4-state Potts model on the triangular lattice, with J₁, J₂, J₃ and J₄

The infinite triangular lattice consists of the integer points (x, y), with metric R² = x² + xy + y². Each site has one of 4 colours s, and H = Σ J δ(sᵢ, sⱼ), counting each pair once, with couplings labelled by symmetry class.

class | R² | example | pairs per site
1 | 1 | (0,0) to (1,0) | 3
2 | 3 | (0,0) to (1,1) | 3
3 | 4 | (0,0) to (2,0) | 3
4 | 7 | (0,0) to (2,1) | 6

Bound the ground-state energy per site, E₀, for (J₁, J₂, J₃, J₄) = (−5, −1, 3, 1), (5, −3, 1, −3), (3, 2, 1, 1), (8, 1, 1, −1), (−3, −2, 1, 1) and (8, 7, 6, 6).

With spatial averages P = ⟨δ(sᵢ, sⱼ)⟩, the energy per site is E = 3J₁P₁ + 3J₂P₂ + 3J₃P₃ + 6J₄P₄. An inequality that holds in every state of a small cluster can be averaged over all the cluster's symmetry images. That makes it a linear constraint on these moments in any configuration, periodic or not. Below, a, b, c, … are the values on a cluster's sites, in order, and brackets give the classes of their pairs. Each step adds a constraint that the last optimum violates, and minimizes E again. The steps were picked from a wider search, with the final certificate known.

For (−5, −1, 3, 1), E = −15P₁ − 3P₂ + 9P₃ + 6P₄. Term by term, E ≥ −18 at the moments (P₁, P₂, P₃, P₄) = (1, 1, 0, 0).
On the straight row a (0,0), b (1,0), c (2,0) [ab, bc in class 1; ac in 3], weights 1, −1, 1 give ⟨Σ N²⟩ = 3 − 4P₁ + 2P₃ ≥ 1, or L₁ = 1 − 2P₁ + P₃ ≥ 0. Here N is the total weight of the sites of one colour, and 4 integers with a given sum have the least Σ N² when as equal as possible. It was −1 at the last optimum; now linear programming gives E ≥ −21/2 at (1/2, 1, 0, 0).
On the right triangle a (0,0), b (2,0), c (0,1) [ac in 1; bc in 2; ab in 3], weights 1, 1, −1 give ⟨Σ N²⟩ = 3 − 2P₁ − 2P₂ + 2P₃ ≥ 1, or L₂ = 1 − P₁ − P₂ + P₃ ≥ 0. It was −1/2; now E ≥ −9 at (1, 1, 1, 0).
On a (1,−2), b (−2,0), c (0,0), d (0,1) [cd in 1; ac in 2; bc in 3; ab, ad, bd in 4], weights 1, 1, −1, 1 give ⟨Σ N²⟩ = 4 − 2P₁ − 2P₂ − 2P₃ + 6P₄ ≥ 1+1, or L₃ = 1 − P₁ − P₂ − P₃ + 3P₄ ≥ 0. It was −2, but (1/2, 1/2, 0, 0) still reaches −9.
On a (0,0), b (1,0), c (2,0), d (0,2) [ab, bc in 1; bd in 2; ac, ad, cd in 3], weights 1, −1, 1, 1 give ⟨Σ N²⟩ = 4 − 4P₁ − 2P₂ + 6P₃ ≥ 1+1, or L₄ = 1 − 2P₁ − P₂ + 3P₃ ≥ 0. It was −1/2; now E ≥ −57/7 at (4/7, 2/7, 1/7, 0).
The certificate is E + 57/7 = (36/7)L₁ + (9/7)L₃ + (12/7)L₄ + (15/7)P₄, in which no term is negative. From above, a search of periodic cells suggests colour 1 at (0,−1), (1,−1), (−1,0), (0,0), (1,0), (−1,1), (0,1); colour 2 at (4,0), (5,0), (3,1), (4,1), (5,1), (3,2), (4,2); colour 3 at (2,−1), (−3,0), (2,0), (3,0), (−3,1), (0,4), (0,5); otherwise colour 4, with periods (6,−2), (2,4) (28-site 2√7×2√7 cell). Per cell 48 of 84, 24 of 84, 12 of 84 and 0 of 168 pairs are alike, which matches the optimum, so E₀ = −57/7.
Relative to the ordering energy (a uniformly random configuration’s energy minus this one’s), −3/4 + 57/7 = 207/28, the gap went 133%, 32%, 12%, 12%, 0, and dropping one constraint reopens it to 43% (L₁), 12% (L₃) or 12% (L₄). For general couplings the multipliers are (15J₂ − 12J₁ − 3J₃)/7 on L₁, (−3J₁ − 12J₂ − 6J₃)/7 on L₃, (3J₁ − 9J₂ + 6J₃)/7 on L₄ and (9J₁ + 36J₂ + 18J₃ + 42J₄)/7 on P₄. Varying J₄ alone, the proof holds for J₄ ≥ 9/14.

For (5, −3, 1, −3), E = 15P₁ − 9P₂ + 3P₃ − 18P₄. With L₁ to L₄, E ≥ −27 at (0, 1, 0, 1).
On (0,0), (1,0), (2,1) [ab in 1; bc in 2; ac in 4], weights 1, 1, −1 give ⟨Σ N²⟩ = 3 + 2P₁ − 2P₂ − 2P₄ ≥ 1, or L₅ = 1 + P₁ − P₂ − P₄ ≥ 0. It was −1; now E ≥ −18 at (0, 0, 0, 1).
On (0,0), (2,1), (1,2) [bc in 1; ab, ac in 4], weights −1, 1, 1 give ⟨Σ N²⟩ = 3 + 2P₁ − 4P₄ ≥ 1, or L₆ = 1 + P₁ − 2P₄ ≥ 0. It was −1; now E ≥ −27/2 at (0, 1/2, 0, 1/2).
On a (−1,−1), b (0,0), c (1,0), d (0,1) [bc, bd, cd in 1; ab in 2; ac, ad in 4], weights −1, 1, 1, 1 give ⟨Σ N²⟩ = 4 + 6P₁ − 2P₂ − 4P₄ ≥ 1+1, or L₇ = 1 + 3P₁ − P₂ − 2P₄ ≥ 0. It was −1/2; now E ≥ −38/3 at (1/3, 2/3, 1/9, 2/3).
On (0,0), (2,0), (1,2) [bc in 2; ab in 3; ac in 4], weights 1, 1, −1 give ⟨Σ N²⟩ = 3 − 2P₂ + 2P₃ − 2P₄ ≥ 1, or L₈ = 1 − P₂ + P₃ − P₄ ≥ 0. It was −2/9; now E ≥ −12 at (1/3, 2/3, 1/3, 2/3).
The certificate is E + 12 = 3L₅ + 3L₆ + 3L₇ + 3L₈. Take colour 1 where x − y ≡ 0, 1 mod 4; otherwise colour 2 (4-site cell). Per cell 4 of 12, 8 of 12, 4 of 12 and 16 of 24 pairs are alike, which matches the optimum, so E₀ = −12.
Relative to the ordering energy, −9/4 + 12 = 39/4, the gap went 154%, 62%, 15%, 6.8%, 0, and dropping one constraint reopens it to 7.7% (L₅), 15% (L₆), 15% (L₇) or 6.8% (L₈). As P₄ = 2/3 − (1/3)L₅ − (2/3)L₆ + (1/3)L₇, any configuration within ε of E₀ has 2/3 − (2/9)ε ≤ P₄ ≤ 2/3 + (1/9)ε.

For (3, 2, 1, 1), E = 9P₁ + 6P₂ + 3P₃ + 6P₄. With L₁ to L₈, E ≥ 0 at (0, 0, 0, 0).
On a (2,−1), b (0,0), c (1,0), d (2,1), e (0,2) [ac, bc in 1; ab, cd, ce, de in 2; ad, be in 3; ae, bd in 4], unit weights give ⟨Σ N²⟩ = 5 + 4P₁ + 8P₂ + 4P₃ + 4P₄ ≥ 4+1+1+1, or L₉ = −1 + 2P₁ + 4P₂ + 2P₃ + 2P₄ ≥ 0. It was −1; now E ≥ 3/2 at (0, 0, 1/2, 0).
On a (0,0), b (1,0), c (2,0), d (0,1), e (1,1) [ab, ad, bc, bd, be, ce, de in 1; ae, cd in 2; ac in 3], unit weights give ⟨Σ N²⟩ = 5 + 14P₁ + 4P₂ + 2P₃ ≥ 4+1+1+1, or L₁₀ = −1 + 7P₁ + 2P₂ + P₃ ≥ 0. It was −1/2; now E ≥ 2 at (1/12, 0, 5/12, 0).
On a (2,0), b (3,0), c (0,1), d (0,2), e (1,3) [ab, cd in 1; ac, de in 2; ad in 3; ae, bc, bd, be, ce in 4], unit weights give ⟨Σ N²⟩ = 5 + 4P₁ + 4P₂ + 2P₃ + 10P₄ ≥ 4+1+1+1, or L₁₁ = −1 + 2P₁ + 2P₂ + P₃ + 5P₄ ≥ 0. It was −5/12; now E ≥ 12/5 at (1/10, 0, 3/10, 1/10).
On a (1,−1), b (1,0), c (3,0), d (0,1), e (2,1), f (0,2) [ab, bd, ce, df in 1; ad, be, bf, ef in 2; bc, de in 3; ac, ae, af, cd, cf in 4], unit weights give ⟨Σ N²⟩ = 6 + 8P₁ + 8P₂ + 4P₃ + 10P₄ ≥ 4+4+1+1, or L₁₂ = −2 + 4P₁ + 4P₂ + 2P₃ + 5P₄ ≥ 0. It was −1/2; now E ≥ 3 at (0, 0, 1, 0).
The certificate is E − 3 = (3/5)L₁₀ + (6/5)L₁₂. Take colour 1 at (0,0); colour 2 at (1,0); colour 3 at (0,1); otherwise colour 4, with periods (2,0), (0,2) (4-site 2×2 cell). Per cell 0 of 12, 0 of 12, 12 of 12 and 0 of 24 pairs are alike, which matches the optimum, so E₀ = 3.
Relative to the ordering energy, 6 − 3 = 3, the gap went 100%, 50%, 33%, 20%, 0, and dropping one constraint reopens it to 17% (L₁₀) or 20% (L₁₂). For general couplings the multipliers are (15J₃ − 12J₄)/5 on L₁₀, 6J₄/5 on L₁₂, 3J₁ − 21J₃ + 12J₄ on P₁ and 3J₂ − 6J₃ on P₂. Varying J₃ alone, the proof holds for 4/5 ≤ J₃ ≤ 1.

For (8, 1, 1, −1), E = 24P₁ + 3P₂ + 3P₃ − 6P₄. With L₁ to L₁₂, E ≥ −6/11 at (1/11, 2/11, 0, 6/11).
On a (0,0), b (1,0), c (2,0), d (0,1), e (0,2) [ab, ad, bc, bd, de in 1; be, cd in 2; ac, ae, ce in 3], unit weights give ⟨Σ N²⟩ = 5 + 10P₁ + 4P₂ + 6P₃ ≥ 4+1+1+1, or L₁₃ = −1 + 5P₁ + 2P₂ + 3P₃ ≥ 0. It was −2/11; now E ≥ −1/2 at (1/12, 1/6, 1/12, 13/24).
On a (1,−1), b (0,0), c (1,0), d (2,0), e (0,1), f (1,1) [ab, ac, bc, be, cd, ce, cf, df, ef in 1; ad, ae, bf, de in 2; af, bd in 3], unit weights give ⟨Σ N²⟩ = 6 + 18P₁ + 8P₂ + 4P₃ ≥ 4+4+1+1, or L₁₄ = −2 + 9P₁ + 4P₂ + 2P₃ ≥ 0. It was −5/12; now E ≥ 0 at (0, 0, 1, 1/2).
The certificate is E = 3L₇ + (3/2)L₁₄ + (3/2)P₁. Take colour 1 where x − y ≡ 0 mod 4; colour 2 for 1; colour 3 for 2; otherwise colour 4 (4-site cell). Per cell 0 of 12, 4 of 12, 4 of 12 and 8 of 24 pairs are alike, and the moments are (0, 1/3, 1/3, 1/3), so E₀ = 0.
Relative to the ordering energy, 6, the gap went 9.1%, 8.3%, 0, and dropping one constraint reopens it to 25% (L₇) or 8.3% (L₁₄). The simpler choice of colour 1 where x − y ≡ 0 mod 3; colour 2 for 2; otherwise colour 3 (3-site √3×√3 cell) has moments (0, 1, 0, 0), so the certificate's nonzero term is L₁₄ = 2, and it lies (3/2)·2 = 3 above the lower bound.

For (−3, −2, 1, 1), E = −9P₁ − 6P₂ + 3P₃ + 6P₄. With L₁ to L₁₄, E ≥ −8 at (1, 1, 1, 2/3).
On the sites of L₅, weights 1, −1, 1 give ⟨Σ N²⟩ = 3 − 2P₁ − 2P₂ + 2P₄ ≥ 1, or L₁₅ = 1 − P₁ − P₂ + P₄ ≥ 0. It was −1/3; now E ≥ −57/8 at (5/8, 1/2, 1/4, 1/8).
On a (0,0), b (1,0), c (2,0), d (0,1), e (1,1), f (2,1), g (0,2), k (1,2), l (2,2), with [ab] for δ(a, b), add these lines, whose means follow the arrows:
  3([bd] + [fk]) − 4([bc] + [cf] + [dg] + [gk]) − 7([ab] + [ad] + [fl] + [kl]) − 10([ce] + [eg]) → −58P₁
  −4([bf] + [bg] + [cd] + [ck] + [dk] + [fg]) − 8([ae] + [el]) → −40P₂
  14[cg] + 8([ac] + [ag] + [cl] + [gl]) → 46P₃
  4([af] + [ak] + [bl] + [dl]) → 16P₄
Over 4⁹ states the least sum is −40, so L₁₆ = 20 − 29P₁ − 20P₂ + 23P₃ + 8P₄ ≥ 0. It was −11/8; now E ≥ −174/25 at (17/25, 1/2, 9/25, 9/50).
On a (2,−1), b (1,0), c (2,0), d (−1,1), e (1,1), f (3,1), g (0,2), k (1,2), l (0,3), add:
  −([ab] + [ac] + [bc] + [be] + [ce] + [eg] + [ek] + [gk] + [gl] + [kl]) → −10P₁
  −([bd] + [bg] + [cf] + [ck] + [dg] + [fk]) − 2([ae] + [el]) → −10P₂
  −([bk] + [cg]) − 2([de] + [ef]) → −6P₃
  2([ag] + [ak] + [bf] + [bl] + [cd] + [cl] + [dk] + [fg]) + [ad] + [af] + [dl] + [fl] → 20P₄
Over 4⁹ states the least sum is −10, so L₁₇ = 5 − 5P₁ − 5P₂ − 3P₃ + 10P₄ ≥ 0. It was −9/50; now E ≥ −780/113 at (79/113, 61/113, 45/113, 27/113).
The certificate is E + 780/113 = (102/113)L₁ + (198/113)L₁₅ + (15/113)L₁₆ + (36/113)L₁₇. Take colour 1 where x − y ≡ 0, 1, 2, 3, 4 mod 10; otherwise colour 2 (10-site cell). Per cell 22 of 30, 18 of 30, 14 of 30 and 20 of 60 pairs are alike, and the moments are (11/15, 3/5, 7/15, 1/3), so −780/113 ≤ E₀ ≤ −34/5. The gap, (15/113)·(2/15) + (36/113)·(4/15) = 58/565, comes from L₁₆ = 2/15 and L₁₇ = 4/15. The search did not close it.
Relative to the ordering energy, −3/2 + 34/5 = 53/10, the gap went 23%, 6.1%, 3.0%, 1.9%, and dropping one constraint widens it to 9.4% (L₁), 8.0% (L₁₅), 5.8% (L₁₆) or 3.0% (L₁₇). The simpler choice of colour 1 where y ≡ 0, 1, 2 mod 6; otherwise colour 2 (6-site cell) has moments (7/9, 5/9, 5/9, 1/3), so the certificate's nonzero term is L₁₆ = 16/9, and it lies (15/113)·(16/9) = 80/339 above the lower bound.

For (8, 7, 6, 6), E = 24P₁ + 21P₂ + 18P₃ + 36P₄. With L₁ to L₁₇, E ≥ 21/2 at (0, 1/2, 0, 0).
On a (2,−1), b (0,0), c (2,0), d (−1,1), e (0,2), f (1,2) [ac, bd, ef in 1; ab, cf, de in 2; bc, be, ce in 3; ad, ae, af, bf, cd, df in 4], unit weights give ⟨Σ N²⟩ = 6 + 6P₁ + 6P₂ + 6P₃ + 12P₄ ≥ 4+4+1+1, or L₁₈ = −2 + 3P₁ + 3P₂ + 3P₃ + 6P₄ ≥ 0. It was −1/2; now E ≥ 13 at (0, 1/3, 1/3, 0).
On a (2,−1), b (0,0), c (1,0), d (2,0), e (−1,1), f (0,1), g (1,1), k (0,2), l (1,2) [ac, ad, bc, be, bf, cd, cf, cg, dg, ef, fg, fk, gk, gl, kl in 1; ab, ag, bg, ce, ck, df, dl, ek, fl in 2; af, bd, bk, cl, dk, eg in 3; ae, ak, al, bl, de, el in 4], unit weights give ⟨Σ N²⟩ = 9 + 30P₁ + 18P₂ + 12P₃ + 12P₄ ≥ 9+4+4+4, or L₁₉ = −2 + 5P₁ + 3P₂ + 2P₃ + 2P₄ ≥ 0. It was −1/3; now E ≥ 27/2 at (1/6, 1/6, 1/3, 0).
On the sites of L₁₇, add:
  2([bc] + [gk]) + [ab] + [ac] + [be] + [ce] + [eg] + [ek] + [gl] + [kl] → 12P₁
  2([bg] + [ck]) + [ae] + [bd] + [cf] + [dg] + [el] + [fk] → 10P₂
  2([bk] + [cg]) + [de] + [ef] → 6P₃
  2([ag] + [ak] + [bf] + [bl] + [cd] + [cl] + [dk] + [fg]) + [ad] + [af] + [dl] + [fl] → 20P₄
Over 4⁹ states the least sum is 6, so L₂₀ = −3 + 6P₁ + 5P₂ + 3P₃ + 10P₄ ≥ 0. It was −1/6; now E ≥ 231/17 at (11/51, 5/51, 14/51, 2/51).
The certificate is E − 231/17 = (6/17)L₁₂ + (75/17)L₁₈ + (21/17)L₁₉ + (9/17)L₂₀. Take colour 1 where y ≡ 0 mod 4; colour 2 for 1; colour 3 for 3; otherwise colour 4 (4-site cell). Per cell 4 of 12, 0 of 12, 4 of 12 and 0 of 24 pairs are alike, and the moments are (1/3, 0, 1/3, 0), so 231/17 ≤ E₀ ≤ 14. The gap, (21/17)·(1/3) = 7/17, comes from L₁₉ = 1/3. The search did not close it.
Relative to the ordering energy, 99/4 − 14 = 43/4, the gap went 33%, 9.3%, 4.7%, 3.8%, and dropping one constraint widens it to 4.1% (L₁₂), 19% (L₁₈), 8.1% (L₁₉) or 4.7% (L₂₀). The simpler choice of colour 1 where x − y ≡ 0 mod 3; colour 2 for 2; otherwise colour 3 (3-site √3×√3 cell) has moments (0, 1, 0, 0), so the certificate's nonzero terms are L₁₂ = 2, L₁₈ = 1, L₁₉ = 1 and L₂₀ = 2, and it lies (6/17)·2 + (75/17)·1 + (21/17)·1 + (9/17)·2 = 126/17 above the lower bound.

The searches whose results were kept took 1 s.